Stability against breakup of charges (+4, −1, −1, −1, −1) of masses (1, 1, 1, 1, 1) in a plane

Five point charges move in a continuous plane, with H = Σ pᵢ²/2mᵢ + Σᵢ<ⱼ qᵢqⱼ/rᵢⱼ and ħ = 1. Particles 1 to 5 have charges +4, −1, −1, −1, −1 and masses 1, 1, 1, 1, 1. E is the bottom of the spectrum, at zero total momentum. No exclusion principle is imposed, as if identical particles were bosons or all had different internal states. Labels such as 12 name groups of particles. Is there a bound state, and by how much?

All bounds are rounded outwards (lower ones down, upper ones up). Percentages come from the printed numbers and, except the first trial function's, are rounded down.

By the HVZ theorem the continuum starts at the lowest breakup into two fragments. A trial energy proves binding only against lower bounds on those. A fragment with no attraction counts as 0, and a pair with attraction −g/r and ν = 1/mᵢ + 1/mⱼ has −2g²/ν. Triples are bounded below by a verified local energy (Barta) or by their pairs, and quadruples by a splitting into triples. Upper bounds come from Gaussians or from their own breakups. Rounded outwards:
12, 13, 14, 15: g = 4, ν = 2, energy −16
123, 124, 125, 134, 135, 145: [−28.540, −28.451], at least 77% below its pair 12
1234, 1235, 1245, 1345: [−37.936, −37.049]

The breakups, up to symmetry, are:
fragments | their charges | energy
1234 + 5 | +1, −1 | [−37.936, −37.049]
123 + 45 | +2, −2 | [−28.540, −28.451]
234 + 15 | −3, +3 | −16
2345 + 1 | −4, +4 | 0
The lowest is 1234 + 5. If the lowest breakup has oppositely charged fragments, their 1/r tail binds them. Here every breakup is of that type. So the system is bound whatever a trial function gives.

A first trial function is exp(−Σ aᵢⱼrᵢⱼ²), with a₁₂ = a₁₃ = a₁₄ = a₁₅ = 3.4 and the rest zero. Its kinetic energy is Σaν ≈ (4 × 3.4 × 2) ≈ 27.2. Each ⟨1/r⟩ is √(2π/Ω), where Ω is the pair's resistance in a network of conductances aᵢⱼ: Ω₁₂ = Ω₁₃ = Ω₁₄ = Ω₁₅ = 0.2941, Ω₂₃ = Ω₂₄ = Ω₂₅ = Ω₃₄ = Ω₃₅ = Ω₄₅ = 0.5882. The potential energy is −16 × 4.622 + 6 × 3.268 ≈ −54.3. The total, about −27.1, is 29% short of −37.936.

Sums of such Gaussians, symmetrized and with every aᵢⱼ locally optimized as a random search adds terms, under a growing cap on their widths, give in ball arithmetic the upper bounds U. Margins are relative, and rounded down.
Gaussians | U | margin below −37.936 | below −37.049 (no proof) | seconds
1 | −37.0 | −2.47% | −0.133% | 0.02
4 | −41.6 | 9.65% | 12.2% | 0.1
12 | −42.0 | 10.7% | 13.3% | 1.1
35 | −42.125 | 11.0% | 13.7% | 4.4
100 | −42.128 | 11.0% | 13.7% | 16
300 | −42.129 | 11.0% | 13.7% | 66

U first passes −37.936 with four Gaussians. The system is bound, by at least 4.19. A separate splitting of H into triples gives E ≥ −44.75, so the binding energy is at most 7.71.

In the last trial state (⟨1/r⟩ is rounded so as to raise the energy, and ⟨r⟩ is uncertified):
pairs | qᵢqⱼ | ⟨1/r⟩ | ⟨r⟩ | ⟨r⟩ of the pair alone
12, 13, 14, 15 | −4 | 6.7275 | 0.314 | 0.250
23, 24, 25, 34, 35, 45 | +1 | 3.8971 | 0.440 | –